Ising model on the breathing kagome lattice, with J₁, J₂ and Y

The infinite breathing kagome lattice has sites (0,0), (2,0), (0,2), repeated with periods (5,0) and (0,5), with metric R² = x² + xy + y². Each site has a spin σ = ±1, and H = Σ J σᵢσⱼ + Σ Y σᵢσⱼσₖσₗ, counting each pair once, with couplings labelled by symmetry class. Y acts on every image of the 4-site cluster (−3,0), (0,0), (2,0), (0,2) (2 per site).

class | R² | example | pairs per site
1 | 4 | (0,0) to (2,0) | 1
2 | 9 | (−3,0) to (0,0) | 1

Bound the ground-state energy per site, E₀, for (J₁, J₂, Y) = (3, −1, 1), (3, −1, −1), (5, −3, 1) and (−3, −1, 1).

With spatial averages C = ⟨σᵢσⱼ⟩ and U = ⟨σᵢσⱼσₖσₗ⟩, the energy per site is E = J₁C₁ + J₂C₂ + 2YU. An inequality that holds in every state of a small cluster can be averaged over all the cluster's symmetry images. That makes it a linear constraint on these moments in any configuration, periodic or not. Below, a, b, c, … are the values on a cluster's sites, in order, and brackets give the classes of their pairs. Each step adds a constraint that the last optimum violates, and minimizes E again. The steps were picked from a wider search, with the final certificate known.

For (3, −1, 1), E = 3C₁ − C₂ + 2U. Term by term, E ≥ −6 at the moments (C₁, C₂, U) = (−1, 1, −1).
On the equilateral triangle a (0,0), b (2,0), c (0,2) [all pairs in class 1], ⟨(a+b+c)²⟩ = 3 + 6C₁ ≥ 1, as the sum is odd, so L₁ = 1 + 3C₁ ≥ 0. It was −2 at the last optimum; now linear programming gives E ≥ −4 at (−1/3, 1, −1).
On the 4-site cluster a (−3,0), b (0,0), c (2,0), d (0,2), add these lines, whose means follow the arrows:
  −cd → −C₁
  −ab → −C₂
  abcd → U
Over 2⁴ states the least sum is −1, so L₂ = 1 − C₁ − C₂ + U ≥ 0. It was −2/3; now E ≥ −10/3 at (−1/3, 1/3, −1).
On a (0,−3), b (−3,0), c (0,0), d (2,0), e (0,2), add:
  ab → C₂
  acde + bcde → 2U
Over 2⁵ states the least sum is −1, so L₃ = 1 + C₂ + 2U ≥ 0. It was −2/3; now E ≥ −28/9 at (−1/3, 5/9, −7/9).
On a (5,−3), b (0,0), c (2,0), d (5,0), e (7,0), f (0,2), g (5,2), k (0,5), add:
  5bc + 3(bf + de + dg + eg) + cf → 18C₁
  2ad + ac − cd − 2fk → 0, in class 2
  6gk − ab − 2ae − 3cg → 0, in a further class 3, with R² = 19
  2ag + af + ce − 2(bd + bk) → 0, in a further class 4, with R² = 25
  6dk − 6fg → 0, in a further class 4′, with R² = 25
  6ek − 2ef − 4bg → 0, in a further class 5, with R² = 39
  6(bcdf + bcfk) + 5abcf + 4adeg + 3cdeg → 24U
Over 2⁸ states the least sum is −22, so L₄ = 11 + 9C₁ + 12U ≥ 0. It was −4/3; now E ≥ −3 at (−1/3, 2/3, −2/3).
The certificate is E + 3 = (13/12)L₁ + L₂ + (1/12)L₄, in which no term is negative. From above, a search of periodic cells suggests σ = −1 only where 3x − y ≡ 0, 1, 3, 5, 8, 13, 16, 20, 25, 28, 31, 36 mod 40 (24-site cell). Per cell 16 of 24 and 4 of 24 pairs are antiparallel, which matches the optimum, so E₀ = −3.
Relative to the ordering energy (a uniformly random configuration’s energy minus this one’s), 3, the gap went 100%, 33%, 11%, 3.7%, 0, and dropping one constraint reopens it to 44% (L₁), 11% (L₂) or 3.7% (L₄). The simpler choice of σ = −1 only where y ≡ 0, 7 mod 10 (6-site cell) has moments (−1/3, 1, −1/3), so the certificate's nonzero term is L₄ = 4, and it lies (1/12)·4 = 1/3 above the lower bound.

For (3, −1, −1), E = 3C₁ − C₂ − 2U. With L₁ to L₄, E ≥ −4 at (−1/3, 1, 1).
On the sites of L₂, add:
  cd → C₁
  −ab → −C₂
  −abcd → −U
Over 2⁴ states the least sum is −1, so L₅ = 1 + C₁ − C₂ − U ≥ 0. It was −4/3; now E ≥ −8/3 at (−1/3, −1/3, 1).
On the sites of L₃, add:
  ab → C₂
  −(acde + bcde) → −2U
Over 2⁵ states the least sum is −1, so L₆ = 1 + C₂ − 2U ≥ 0. It was −4/3; now E ≥ −20/9 at (−1/3, 1/9, 5/9).
The certificate is E + 20/9 = (5/9)L₁ + (4/3)L₅ + (1/3)L₆. Take σ = −1 only where x − y ≡ 0, 2, 7, 10, 13, 18, 20, 23, 27 mod 30 (18-site cell). Per cell 12 of 18 and 8 of 18 pairs are antiparallel, which matches the optimum, so E₀ = −20/9.
Relative to the ordering energy, 20/9, the gap went 80%, 20%, 0, and dropping one constraint reopens it to 50% (L₁), 80% (L₅) or 20% (L₆). For general couplings the multipliers are (3J₁ + 2J₂ + 2Y)/9 on L₁, (−2J₂ − 2Y)/3 on L₅ and (J₂ − 2Y)/3 on L₆. Varying J₂ alone, the proof holds for −2 ≤ J₂ ≤ 1. Below −2 the structure is beaten by σ = −1 only where y ≡ 0, 7 mod 10 (6-site cell), with moments (−1/3, 1, −1/3). Above 1 it is beaten by σ = −1 only where 2x + y ≡ 2, 4, 9 mod 10 (6-site cell), with moments (−1/3, −1/3, 1/3).

For (5, −3, 1), E = 5C₁ − 3C₂ + 2U. With L₁ to L₆, E ≥ −16/3 at (−1/3, 1, −1/3).
The certificate is E + 16/3 = (7/3)L₁ + 2L₂ + (1 − C₂). Take σ = −1 only where y ≡ 0, 7 mod 10 (6-site cell). Per cell 4 of 6 and 0 of 6 pairs are antiparallel, which matches the optimum, so E₀ = −16/3.
Relative to the ordering energy, 16/3, dropping one constraint reopens the gap to 25% (L₁) or 13% (L₂). As U = −1/3 + (1/3)L₁ + L₂ − (1 − C₂), any configuration within ε of E₀ has −1/3 − ε ≤ U ≤ −1/3 + (1/2)ε.

For (−3, −1, 1), E = −3C₁ − C₂ + 2U. With L₁ to L₆, E ≥ −10/3 at (1, −1/3, −1/3).
The certificate is E + 10/3 = (4/3)L₂ + (1/3)L₃ + (5/3)(1 − C₁). Take σ = −1 only where y ≡ 0 mod 2 (6-site cell). Per cell 0 of 6 and 4 of 6 pairs are antiparallel, which matches the optimum, so E₀ = −10/3.
Relative to the ordering energy, 10/3, dropping one constraint reopens the gap to 80% (L₂) or 20% (L₃). For general couplings the multipliers are (2Y − 2J₂)/3 on L₂, (J₂ + 2Y)/3 on L₃ and (2J₂ − 3J₁ − 2Y)/3 on (1 − C₁). Varying J₂ alone, the proof holds for −2 ≤ J₂ ≤ 1. Below −2 the structure is beaten by σ = +1 everywhere, with moments (1, 1, 1).

The searches whose results were kept took 0.5 s.